The least central charge that holds a charge −1/3 of mass 4.5 beside an electron, in an S state

In continuous space, with ħ = 1, take particle 1 of mass 1 and charge −1, particle 2 of mass 4.5 and charge −1/3, and a fixed centre of charge Z:
H = p₁²/2 + p₂²/9 − Z/r₁ − Z/(3r₂) + 1/(3r₁₂),
with r₁ and r₂ measured from the centre. The sector with L = 0 and even parity has a level below the 1s energy of particle 1 and the centre exactly when Z exceeds a critical value Z*. Enclose Z*.

Bounds are rounded outwards (lower ones down, upper ones up). Gaps come from the printed numbers, as does the percentage, which is rounded down.

Scaling. In the Bohr units of particle 1 and the centre, with λ = 1/Z, binding means that M(λ) = p₁²/2 + (2/9)p₂²/2 − 1/r₁ − 1/(3r₂) + λ/(3r₁₂) + ½ has a negative level. M rises with λ, so one trial function bounds λ* = 1/Z* from below. An upper bound needs a proof that M ≥ 0.

Counting levels. With Π the projector on particle 1's 1s state, Cauchy–Schwarz gives 1/r₁₂ ≥ Π/d(r₂), where d(r) = r + 1/r − (1/r + ½)exp(−2r) is the mean of r₁₂ in that state. Outside Π, M is then at least ½ − ⅛ − 0.25 = 0.125. So M has no more negative levels than p²/9 + v in the s wave, with v = (1/3)(λ/d − 1/r). At λ = 1, v is −0.46, −0.15, −0.032, −0.0049, −6.4e-4 and −8.1e-5 at r = 0.5, 1, 2, 4, 8 and 16. By Sturm's theorem, the nodes of the zero-energy solution in a step potential below v bound the number of levels:
λ | nodes at r | levels, at most
1 | 1.9 | 1
1.02 | 1.9 | 1
1.41 | none | 0
The projection alone thus gives λ* ≤ 1.41.

Temple's bound for a coupling. M = M(1) has at most one negative direction, so any ψ with ⟨M⟩ < 0 gives M ≥ −|Mψ⟩⟨Mψ|/|⟨M⟩|. Cauchy–Schwarz bounds |Mψ⟩⟨Mψ| by K × 1/(3r₁₂), with K = ⟨Mψ|3r₁₂|Mψ⟩. Hence λ* ≤ 1 + K/|⟨M⟩|, while any ψ gives λ* ≥ 1 − ⟨M⟩/⟨1/(3r₁₂)⟩. The two sides are optimized separately and evaluated in interval arithmetic, among
ψ = P(Ω) exp(−r₁ − r₂) + P(Ω − 1) exp(−1.2r₁ − 2.6r₂),
where each P(n) is any polynomial of degree n in r₁, r₂, r₁₂ (absent for n < 0).
Ω | terms | λ* ≥ | λ* ≤ | gap/(λ* − 1) | seconds
0 | 1 | 1.06 | 8.57 | 38 | 0.01
1 | 5 | 1.16 | 2.28 | 5.7 | 0.01
2 | 14 | 1.19 | 1.32 | 0.66 | 0.02
3 | 30 | 1.197 | 1.215 | 0.091 | 0.06
4 | 55 | 1.1978 | 1.1997 | 0.0096 | 0.2
5 | 91 | 1.19789 | 1.19822 | 0.0017 | 0.6
6 | 140 | 1.19792 | 1.19804 | 6.1e-4 | 2
7 | 204 | 1.197930 | 1.197974 | 2.2e-4 | 4
8 | 285 | 1.197933 | 1.197954 | 1.1e-4 | 8
9 | 385 | 1.1979352 | 1.1979447 | 4.8e-5 | 20
At Ω = 3, for example, the upper bound's function has ⟨M⟩ ≈ −0.0326 and K ≈ 0.00698. Gaps are divided by λ* − 1 ≈ 0.198. The best bounds give 0.8347630 ≤ Z* ≤ 0.8347697.

What mattered at Ω = 7:
restriction | terms | λ* ≥ | λ* ≤ | gap/(λ* − 1)
no r₁₂ in P | 64 | 1.16 | 2.12 | 4.8
only even powers of r₁₂ | 120 | 1.19 | 1.32 | 0.66
P linear in r₁₂ | 113 | 1.197 | 1.209 | 0.061
without exp(−1.2r₁ − 2.6r₂) | 120 | 1.19790 | 1.19829 | 0.0020

What follows. Binding survives a net Coulomb repulsion at long range, down to a central charge at least 16.52% below 1. In the last four rungs the best trial function at its threshold has ⟨r₁₂⟩ = 2.95, 2.96, 2.96 and 2.96 (uncertified), and in the last ⟨1/r₁₂⟩ = 0.478. For Z between Z* and 1, and at 1 itself, the sector has exactly one bound level.